Choosing among the T1 and T2′ conditions

Example 1: thioacrolein with its H5–C1–C2–C3 dihedral at 130°, in the valence orbitals of 6-31G

Thioacrolein (C₃H₄S, SMILES C=CC=S, with its heavy atoms numbered from the left), turned about its C1–C2 bond so that the dihedral H5–C1–C2–C3 is 130° (from 180°). Its nuclei are fixed at these points, in Å:
C1 0.127 −0.079 −2.296
C2 0.164 0.378 −1.042
C3 −0.121 −0.444 0.093
S −0.081 0.094 1.628
H5 −0.415 0.433 −3.072
H6 0.642 −0.983 −2.58
H7 0.417 1.409 −0.832
H8 −0.377 −1.483 −0.098
We keep 22 electrons in 20 localized RHF/6-31G valence orbitals, freeze 16 core electrons and leave out everything beyond the span of the intrinsic atomic orbitals (built on a minimal ANO-RCC basis). Filled in Hartree–Fock: 1 = σ(C1–C2), 2 = π(C1–C2), 3 = σ(C1–H5), 4 = σ(C1–H6), 5 = σ(C2–C3), 6 = σ(C2–H7), 7 = σ(C3–S), 8 = π(C3–S), 9 = σ(C3–H8), 10 = s(S), 11 = p(S). Empty: 12 = σ*(C1–C2), 13 = π*(C1–C2), 14 = σ*(C1–H5), 15 = σ*(C1–H6), 16 = σ*(C2–C3), 17 = σ*(C2–H7), 18 = σ*(C3–S), 19 = π*(C3–S), 20 = σ*(C3–H8).

H is the Hamiltonian in these orbitals, defined by its integrals rounded to doubles, and E₀ is its lowest singlet energy, in this finite basis and not the continuum. Energies are in millihartree, measured from the Hartree–Fock energy, rounded to −513.27379 hartree. Hartree–Fock means the solution that our iterations reach, which need not be the lowest. Bounds are proved, rounding errors included, and other numbers are only computed. The bounds are rounded outwards, and the windows between them come from the printed numbers. A solve can stop short of its optimum, usually by under 0.1 millihartree, so two solves of the same program can differ slightly.

A lower bound L comes from a semidefinite program that writes H − L as a sum of squares, plus terms that vanish at this electron number and spin. The P, Q and G conditions supply the squares O†O in which O is a sum of terms a_p a_q (P), of terms a†_p a†_q (Q), or of terms a†_p a_q and a constant (G). The T2′ condition supplies (C + u)†(C + u) + (C + v)(C + v)†, whose three-body parts cancel. Here C is a sum of cubic terms a†_p a_q a_r, and u and v are sums of single annihilators. The T1 condition supplies C†C + CC† with C a sum of terms a_p a_q a_r. For a singlet, T1 and T2′ each split by the spin of C, into a doublet and a quartet part. The quartet part of T2′ has no u or v, so it is plain T2. The dual program minimizes the energy over one- and two-electron density matrices that give the vanishing terms a zero mean and no allowed square a negative one. No real state need have these relaxed density matrices. A square's mean is a quadratic form in its coefficients, so each condition says that this form's matrix has no negative eigenvalue. To write it, we normal-order the terms with respect to Hartree–Fock, and count distinct products of spin-orbital operators as orthonormal.

An upper bound comes from a trial state, for which we try two or more choices of orbitals and starting point, suggested by a rough solve with the whole T2′ doublet, and keep the most promising. Apart from the bound, we compute the state's second-order perturbation correction, from a random sample of its terms if there are too many to sum.

A selected-CI trial state of about 1.9 million determinants in localized orbitals gives E₀ ≤ −246.0, and second-order perturbation theory would lower its energy by 0.37. P and G alone give E₀ ≥ −370.4, so the window between the bounds is 124.4 wide.

P, Q, G and the whole T2′ doublet give E₀ ≥ −249.4, a window of 3.4. All of T1 and the T2 quartet add less than 0.1 to that.

In full, the cubic conditions have 2660 rows (T1 doublet), 1140 rows (T1 quartet), 8000 rows (T2′ doublet) and 3800 rows (T2 quartet), one for each independent cubic term. We now start again without them, and add only some at a time, chosen by where their three orbital indices lie. Each round tries several additions, and keeps the one that gains most per new row. We stop after nine rounds, or sooner if we have fewer than four additions to try, or if what is left to gain is under 3% of the rise from our first bound to the whole T2′ doublet's. The sets of orbitals are these.
set | what it holds | orbitals
occupied | the filled orbitals | 1–11
π | the π bonds and antibonds | 2, 8, 13, 19
C3 | the orbitals that involve C3 | 5, 7–9, 16, 18–20
correlated | the orbitals whose occupation changes most in the trial state | 2, 8, 13

Before trying a change, we find the lowest and the fifth-lowest eigenvalue of the enlarged matrix at the present relaxed density matrices, in thousandths. A negative eigenvalue is a violation, and any above −0.05 is shown as 0.

For each cubic condition we consider all its rows, those with a repeated index, and those with at least one, two or three indices in each set. A round's candidates are the ones that would add at least 20 rows and at least 25% to our cubic rows, with only one of each size for each condition. If there are more than nine, we make a quick estimate of the lowest eigenvalue with each, and try the six with the lowest ratio of that to √(new rows), and three others at random. We also try Q in every round until we add it.

Round 1. We try Q and 9 of the 51 candidates.
addition | new rows | lowest eigenvalue | fifth
(a) Q, in full | 400 | −154.9 | −32.9
(b) T1 doublet, all three indices in the π set | 20 | −34.0 | 0
(c) T1 doublet, at least one index in the π set | 1300 | −130.0 | −45.1
(d) T1 doublet, a repeated index | 380 | −121.9 | −115.6
(e) T1 doublet, in full | 2660 | −149.4 | −147.9
(f) T2′ doublet, all three indices in the π set | 64 | −45.7 | −16.7
(g) T2′ doublet, at least one index in the C3 set | 6272 | −166.5 | −97.5
(h) T2′ doublet, at least one index in the correlated set | 3087 | −165.8 | −61.6
(i) T2′ doublet, a repeated index | 1160 | −138.9 | −123.4
(j) T2 quartet, all three indices in the π set | 24 | −24.2 | 0
Gains (here and below, from the unrounded bounds), largest first: (g) 78.9, (e) 69.5, (h) 45.0, (i) 44.0, (a) 34.9, (c) 30.1, (d) 18.0, (f) 1.5, (b) 0.90, (j) 0.56.
We add (a), which gives E₀ ≥ −335.5, a window of 89.5.

Round 2, with 400 rows of Q. We try 9 of the 51 candidates.
addition | new rows | lowest eigenvalue | fifth
(a) T1 doublet, all three indices in the π set | 20 | −3.2 | 0
(b) T1 doublet, all three indices in the C3 set | 168 | −8.4 | −5.1
(c) T2′ doublet, at least one index in the π set | 3904 | −43.6 | −23.9
(d) T2′ doublet, all three indices in the C3 set | 512 | −17.4 | −11.0
(e) T2′ doublet, at least one index in the C3 set | 6272 | −39.3 | −31.3
(f) T2′ doublet, at least one index in the correlated set | 3087 | −34.1 | −18.7
(g) T2 quartet, at least two indices in the occupied set | 2189 | −10.5 | −9.3
(h) T2 quartet, all three indices in the π set | 24 | −3.6 | 0
(i) T2 quartet, in full | 3800 | −15.6 | −12.3
Gains, largest first: (e) 48.8, (c) 39.0, (i) 38.5, (f) 26.9, (g) 16.9, (d) 9.6, (b) 3.8, (a) 0.07, (h) 0.06.
We add (b), which gives E₀ ≥ −331.7, a window of 85.7.

Round 3, with 400 rows of Q and 168 rows of T1 doublet. We try 9 of the 47 candidates.
addition | new rows | lowest eigenvalue | fifth
(a) T1 doublet, at least two indices in the π set | 250 | −10.1 | −6.6
(b) T1 doublet, at least two indices in the correlated set | 154 | −7.5 | −3.8
(c) T1 doublet, in full | 2492 | −16.1 | −12.4
(d) T1 quartet, at least one index in the occupied set | 1056 | −8.9 | −6.2
(e) T1 quartet, at least two indices in the π set | 100 | −6.1 | −1.2
(f) T2′ doublet, all three indices in the occupied set | 1331 | −6.3 | −4.3
(g) T2′ doublet, all three indices in the π set | 64 | −4.2 | −0.7
(h) T2′ doublet, at least one index in the π set | 3904 | −42.4 | −23.2
(i) T2′ doublet, at least one index in the correlated set | 3087 | −33.9 | −18.5
Gains, largest first: (c) 37.5, (h) 36.3, (i) 25.8, (d) 12.4, (a) 2.5, (f) 1.1, (b) 0.91, (e) 0.33, (g) 0.06.
We add (c), which gives E₀ ≥ −294.2, a window of 48.2.

Round 4, with 400 rows of Q and 2660 rows of T1 doublet. We try 9 of the 20 candidates.
addition | new rows | lowest eigenvalue | fifth
(a) T1 quartet, at least one index in the occupied set | 1056 | −3.0 | −1.7
(b) T2′ doublet, at least two indices in the occupied set | 4598 | −16.6 | −9.6
(c) T2′ doublet, at least one index in the occupied set | 7271 | −19.3 | −14.5
(d) T2′ doublet, at least one index in the π set | 3904 | −20.1 | −9.4
(e) T2′ doublet, at least one index in the C3 set | 6272 | −18.0 | −12.9
(f) T2′ doublet, at least one index in the correlated set | 3087 | −14.3 | −6.1
(g) T2′ doublet, in full | 8000 | −21.7 | −15.6
(h) T2 quartet, at least two indices in the occupied set | 2189 | −3.7 | −2.5
(i) T2 quartet, at least one index in the correlated set | 1488 | −4.4 | −2.5
Gains, largest first: (g) 44.9, (c) 42.8, (b) 25.0, (e) 23.9, (d) 13.7, (f) 7.8, (h) 3.1, (i) 2.8, (a) 1.5.
We add (c), which gives E₀ ≥ −251.4, a window of 5.4.

Example 2: acrylonitrile with its C3–N bond stretched to 2.00 Å, in the valence orbitals of 6-31G

The definitions and methods carry over from above, with every symbol now referring to this example.

Acrylonitrile (C₃H₃N, SMILES C=CC#N, with its heavy atoms numbered from the left), with its C3–N bond stretched from 1.15 to 2.00 Å. Its nuclei are fixed at these points, in Å:
C1 0.296 −1.791 0
C2 −0.567 −0.782 0
C3 −0.155 0.568 0
N 0.41 2.486 0
H5 1.361 −1.623 0
H6 −0.036 −2.815 0
H7 −1.639 −0.936 0
We keep 20 electrons in 19 localized RHF/6-31G valence orbitals, freeze 8 core electrons and leave out everything beyond the span of the intrinsic atomic orbitals (built on a minimal ANO-RCC basis). Filled in Hartree–Fock: 1 = σ(C1–C2), 2 = πz(C1–C2), 3 = σ(C1–H5), 4 = σ(C1–H6), 5 = σ(C2–C3), 6 = σ(C2–H7), 7 = sp(C3), 8 = π(C3–N), 9 = πz(C3–N), 10 = s(N). Empty: 11 = σ*(C1–C2), 12 = πz*(C1–C2), 13 = σ*(C1–H5), 14 = σ*(C1–H6), 15 = σ*(C2–C3), 16 = σ*(C2–H7), 17 = π*(C3–N), 18 = πz*(C3–N), 19 = σ*(C3–N).

Energies are in millihartree, measured from the Hartree–Fock energy, rounded to −169.29531 hartree.

A selected-CI trial state of about 500,000 determinants in natural orbitals gives E₀ ≤ −406.9, and second-order perturbation theory would lower its energy by 4.7. P and G alone give E₀ ≥ −601.4, so the window between the bounds is 194.5 wide.

P, Q, G and the whole T2′ doublet give E₀ ≥ −423.8, a window of 16.9. All of T1 and the T2 quartet add less than 0.1 to that.

In full, the cubic conditions have 2280 rows (T1 doublet), 969 rows (T1 quartet), 6859 rows (T2′ doublet) and 3249 rows (T2 quartet), one for each independent cubic term. The sets of orbitals are these.
set | what it holds | orbitals
occupied | the filled orbitals | 1–10
empty | the empty orbitals | 11–19
C2 | the orbitals that involve C2 | 1, 2, 5, 6, 11, 12, 15, 16
correlated | the orbitals whose occupation changes most in the trial state | 7–9, 17–19

Round 1. We try Q and 9 of the 55 candidates.
addition | new rows | lowest eigenvalue | fifth
(a) Q, in full | 361 | −233.3 | −33.5
(b) T1 doublet, at least one index in the occupied set | 2040 | −194.9 | −192.7
(c) T1 doublet, all three indices in the correlated set | 70 | −111.1 | −19.5
(d) T1 doublet, a repeated index | 342 | −172.8 | −169.6
(e) T2′ doublet, all three indices in the correlated set | 216 | −177.0 | −63.6
(f) T2′ doublet, at least two indices in the correlated set | 1620 | −258.0 | −153.6
(g) T2′ doublet, a repeated index | 1045 | −228.0 | −181.6
(h) T2 quartet, at least two indices in the C2 set | 1236 | −16.1 | −12.4
(i) T2 quartet, all three indices in the correlated set | 90 | −70.3 | −27.3
(j) T2 quartet, at least one index in the correlated set | 2235 | −96.2 | −59.8
Gains (here and below, from the unrounded bounds), largest first: (b) 77.5, (a) 76.5, (f) 76.2, (g) 69.8, (j) 37.6, (d) 27.1, (e) 16.6, (h) 13.6, (c) 3.7, (i) 2.1.
We add (a), which gives E₀ ≥ −524.9, a window of 118.0.

Round 2, with 361 rows of Q. We try 9 of the 55 candidates.
addition | new rows | lowest eigenvalue | fifth
(a) T1 doublet, at least one index in the occupied set | 2040 | −28.7 | −23.5
(b) T1 doublet, all three indices in the correlated set | 70 | −17.7 | −10.0
(c) T1 doublet, at least one index in the correlated set | 1552 | −30.0 | −26.5
(d) T2′ doublet, all three indices in the correlated set | 216 | −38.3 | −23.2
(e) T2′ doublet, at least two indices in the correlated set | 1620 | −64.3 | −42.8
(f) T2′ doublet, at least one index in the correlated set | 4662 | −83.5 | −59.3
(g) T2′ doublet, a repeated index | 1045 | −40.9 | −19.5
(h) T2 quartet, all three indices in the correlated set | 90 | −22.1 | −10.5
(i) T2 quartet, at least one index in the correlated set | 2235 | −32.6 | −25.3
Gains, largest first: (f) 44.2, (a) 36.6, (g) 25.5, (e) 22.2, (c) 16.8, (i) 15.7, (d) 5.5, (h) 1.7, (b) 1.1.
We add (d), which gives E₀ ≥ −519.4, a window of 112.5.

Round 3, with 361 rows of Q and 216 rows of T2′ doublet. We try 9 of the 53 candidates.
addition | new rows | lowest eigenvalue | fifth
(a) T1 doublet, at least one index in the C2 set | 1840 | −18.8 | −15.4
(b) T1 quartet, at least one index in the occupied set | 885 | −15.5 | −7.2
(c) T2′ doublet, all three indices in the empty set | 702 | −16.1 | −9.7
(d) T2′ doublet, at least one index in the empty set | 5670 | −71.4 | −58.6
(e) T2′ doublet, at least one index in the C2 set | 5528 | −71.6 | −58.8
(f) T2′ doublet, at least two indices in the correlated set | 1404 | −44.1 | −32.5
(g) T2′ doublet, at least one index in the correlated set | 4446 | −64.1 | −52.5
(h) T2′ doublet, a repeated index | 949 | −32.4 | −20.7
(i) T2′ doublet, in full | 6643 | −76.3 | −63.2
Gains, largest first: (i) 95.5, (d) 91.4, (e) 82.2, (g) 38.7, (a) 31.2, (h) 30.2, (f) 16.7, (b) 11.0, (c) 4.4.
We add (h), which gives E₀ ≥ −489.2, a window of 82.3.

Round 4, with 361 rows of Q and 1165 rows of T2′ doublet. We try 9 of the 43 candidates.
addition | new rows | lowest eigenvalue | fifth
(a) T1 doublet, at least one index in the C2 set | 1840 | −10.7 | −8.0
(b) T2′ doublet, at least one index in the occupied set | 5196 | −45.4 | −36.6
(c) T2′ doublet, at least two indices in the empty set | 2604 | −33.3 | −23.7
(d) T2′ doublet, at least one index in the empty set | 4980 | −45.4 | −36.9
(e) T2′ doublet, at least one index in the C2 set | 4824 | −44.1 | −35.5
(f) T2′ doublet, at least two indices in the correlated set | 1170 | −21.8 | −15.4
(g) T2′ doublet, in full | 5694 | −47.8 | −38.5
(h) T2 quartet, all three indices in the empty set | 324 | −0.1 | 0
(i) T2 quartet, in full | 3249 | −12.8 | −8.7
Gains, largest first: (g) 65.3, (b) 64.4, (d) 63.9, (e) 61.4, (c) 42.2, (f) 16.6, (a) 15.3, (i) 15.0, (h) 0.00.
We add (c), which gives E₀ ≥ −447.0, a window of 40.1.

Round 5, with 361 rows of Q and 3769 rows of T2′ doublet. We try 9 of the 21 candidates.
addition | new rows | lowest eigenvalue | fifth
(a) T1 doublet, at least one index in the C2 set | 1840 | −2.6 | −2.1
(b) T1 doublet, in full | 2280 | −3.0 | −2.3
(c) T2′ doublet, in full | 3090 | −15.8 | −12.9
(d) T2′ doublet, at least one index in the empty set | 2376 | −13.3 | −10.4
(e) T2′ doublet, at least two indices in the C2 set | 1140 | −9.5 | −5.6
(f) T2′ doublet, at least one index in the C2 set | 2580 | −14.5 | −12.2
(g) T2′ doublet, at least one index in the correlated set | 2124 | −14.9 | −10.5
(h) T2 quartet, at least one index in the occupied set | 2925 | −1.6 | −1.1
(i) T2 quartet, at least two indices in the empty set | 1494 | −0.7 | 0
Gains, largest first: (c) 23.2, (d) 21.7, (f) 20.7, (e) 13.1, (g) 12.5, (b) 3.2, (a) 2.1, (h) 0.73, (i) 0.20.
We add (e), which gives E₀ ≥ −434.0, a window of 27.1.

Round 6, with 361 rows of Q and 4909 rows of T2′ doublet. We try 9 of the 18 candidates.
addition | new rows | lowest eigenvalue | fifth
(a) T1 doublet, at least one index in the C2 set | 1840 | −0.5 | −0.2
(b) T1 doublet, at least one index in the correlated set | 1552 | −1.2 | −0.4
(c) T1 doublet, in full | 2280 | −1.6 | −0.8
(d) T2′ doublet, in full | 1950 | −8.3 | −6.3
(e) T2′ doublet, at least one index in the empty set | 1476 | −6.6 | −5.1
(f) T2′ doublet, at least one index in the C2 set | 1440 | −7.3 | −4.8
(g) T2′ doublet, at least one index in the correlated set | 1620 | −7.9 | −6.1
(h) T2 quartet, at least one index in the correlated set | 2235 | −0.6 | 0
(i) T2 quartet, in full | 3249 | −0.8 | −0.5
Gains, largest first: (d) 10.1, (e) 9.3, (f) 7.6, (g) 7.2, (c) 0.52, (i) 0.03, (a) 0.00, (b) 0.00, (h) 0.00.
We add (e), which gives E₀ ≥ −424.7, a window of 17.8.

Example 3: vinyl bromide with its C1–C2 bond stretched to 1.70 Å, in the valence orbitals of 6-31G

The definitions and methods carry over from above, with every symbol now referring to this example.

Vinyl bromide (C₂H₃Br, SMILES C=CBr, with its heavy atoms numbered from the left), with its C1–C2 bond stretched from 1.32 to 1.70 Å. Its nuclei are fixed at these points, in Å:
C1 0.516 −2.346 0
C2 −0.566 −1.035 0
Br 0.006 0.771 0
H4 1.584 −2.21 0
H5 0.151 −3.358 0
H6 −1.64 −1.13 0
We keep 18 electrons in 15 localized RHF/6-31G valence orbitals, freeze 32 core electrons and leave out everything beyond the span of the intrinsic atomic orbitals (built on a minimal ANO-RCC basis). Filled in Hartree–Fock: 1 = σ(C1–C2), 2 = πz(C1–C2), 3 = σ(C1–H4), 4 = σ(C1–H5), 5 = σ(C2–Br), 6 = σ(C2–H6), 7 = s(Br), 8 = p(Br), 9 = pz(Br). Empty: 10 = σ*(C1–C2), 11 = πz*(C1–C2), 12 = σ*(C1–H4), 13 = σ*(C1–H5), 14 = σ*(C2–Br), 15 = σ*(C2–H6).

Energies are in millihartree, measured from the Hartree–Fock energy, rounded to −2649.36086 hartree.

A selected-CI trial state of about 1 million determinants in localized orbitals gives E₀ ≤ −189.6, and second-order perturbation theory would lower its energy by less than 0.01. P and G alone give E₀ ≥ −261.0, so the window between the bounds is 71.4 wide.

P, Q, G and the whole T2′ doublet give E₀ ≥ −191.3, a window of 1.7. All of T1 and the T2 quartet add less than 0.1 to that.

In full, the cubic conditions have 1120 rows (T1 doublet), 455 rows (T1 quartet), 3375 rows (T2′ doublet) and 1575 rows (T2 quartet), one for each independent cubic term. The sets of orbitals are these.
set | what it holds | orbitals
occupied | the filled orbitals | 1–9
π | the π bonds and antibonds | 2, 11
Br | the orbitals that involve Br | 5, 7–9, 14
correlated | the orbitals whose occupation changes most in the trial state | 1, 2, 5, 10, 11, 14

Round 1. We try Q and 9 of the 49 candidates.
addition | new rows | lowest eigenvalue | fifth
(a) Q, in full | 225 | −81.6 | −13.6
(b) T1 doublet, all three indices in the correlated set | 70 | −28.7 | −10.0
(c) T1 doublet, a repeated index | 210 | −75.2 | −39.3
(d) T2′ doublet, all three indices in the occupied set | 729 | −29.5 | −20.0
(e) T2′ doublet, at least two indices in the π set | 164 | −49.9 | −22.6
(f) T2′ doublet, all three indices in the Br set | 125 | −55.2 | −20.3
(g) T2′ doublet, all three indices in the correlated set | 216 | −49.0 | −22.5
(h) T2′ doublet, a repeated index | 645 | −94.8 | −84.1
(i) T2 quartet, all three indices in the occupied set | 324 | −18.5 | −9.8
(j) T2 quartet, at least two indices in the occupied set | 1026 | −27.4 | −23.4
Gains (here and below, from the unrounded bounds), largest first: (h) 30.3, (j) 26.7, (a) 23.9, (c) 11.1, (g) 8.4, (f) 7.4, (e) 5.6, (b) 3.2, (d) 3.1, (i) 2.5.
We add (a), which gives E₀ ≥ −237.0, a window of 47.4.

Round 2, with 225 rows of Q. We try 9 of the 49 candidates.
addition | new rows | lowest eigenvalue | fifth
(a) T1 doublet, at least two indices in the π set | 54 | −5.0 | 0
(b) T1 doublet, all three indices in the correlated set | 70 | −5.5 | −2.4
(c) T1 doublet, at least two indices in the correlated set | 394 | −12.9 | −9.4
(d) T1 quartet, at least two indices in the occupied set | 300 | −3.9 | −3.0
(e) T2′ doublet, at least two indices in the π set | 164 | −8.8 | −5.6
(f) T2′ doublet, at least one index in the π set | 1178 | −29.5 | −17.9
(g) T2′ doublet, at least two indices in the correlated set | 1188 | −25.1 | −18.0
(h) T2′ doublet, a repeated index | 645 | −13.2 | −9.9
(i) T2 quartet, all three indices in the occupied set | 324 | −6.3 | −3.1
Gains, largest first: (g) 17.7, (f) 17.5, (h) 12.8, (c) 7.0, (d) 2.5, (i) 1.6, (e) 0.85, (b) 0.65, (a) 0.15.
We add (h), which gives E₀ ≥ −224.2, a window of 34.6.

Round 3, with 225 rows of Q and 645 rows of T2′ doublet. We try 9 of the 35 candidates.
addition | new rows | lowest eigenvalue | fifth
(a) T1 doublet, at least one index in the occupied set | 1050 | −8.7 | −6.9
(b) T1 doublet, at least one index in the Br set | 790 | −6.6 | −4.0
(c) T2′ doublet, at least two indices in the occupied set | 1800 | −19.9 | −12.3
(d) T2′ doublet, at least one index in the π set | 1014 | −20.1 | −12.9
(e) T2′ doublet, at least two indices in the correlated set | 930 | −16.8 | −14.4
(f) T2′ doublet, at least one index in the correlated set | 2226 | −21.6 | −18.0
(g) T2′ doublet, in full | 2730 | −21.8 | −18.7
(h) T2 quartet, at least one index in the occupied set | 1485 | −10.0 | −6.2
(i) T2 quartet, at least one index in the π set | 561 | −10.0 | −3.9
Gains, largest first: (g) 32.8, (f) 31.0, (c) 25.4, (e) 22.7, (d) 15.0, (h) 12.3, (a) 12.2, (i) 5.2, (b) 3.1.
We add (e), which gives E₀ ≥ −201.5, a window of 11.9.

Round 4, with 225 rows of Q and 1575 rows of T2′ doublet. We try 9 of the 23 candidates.
addition | new rows | lowest eigenvalue | fifth
(a) T1 doublet, in full | 1120 | −2.6 | −1.6
(b) T2′ doublet, at least two indices in the occupied set | 1254 | −5.5 | −3.5
(c) T2′ doublet, at least one index in the occupied set | 1740 | −6.0 | −4.8
(d) T2′ doublet, at least one index in the π set | 432 | −4.7 | −1.3
(e) T2′ doublet, at least two indices in the Br set | 438 | −0.3 | −0.2
(f) T2′ doublet, at least one index in the correlated set | 1296 | −5.6 | −4.3
(g) T2′ doublet, in full | 1800 | −6.2 | −5.0
(h) T2 quartet, at least two indices in the Br set | 400 | 0 | 0
(i) T2 quartet, at least one index in the Br set | 1125 | −0.2 | −0.1
Gains, largest first: (c) 10.1, (g) 10.1, (f) 8.3, (b) 7.3, (a) 1.7, (d) 1.4, (e) 0.35, (i) 0.01, (h) 0.00.
We add (f), which gives E₀ ≥ −193.2, a window of 3.6.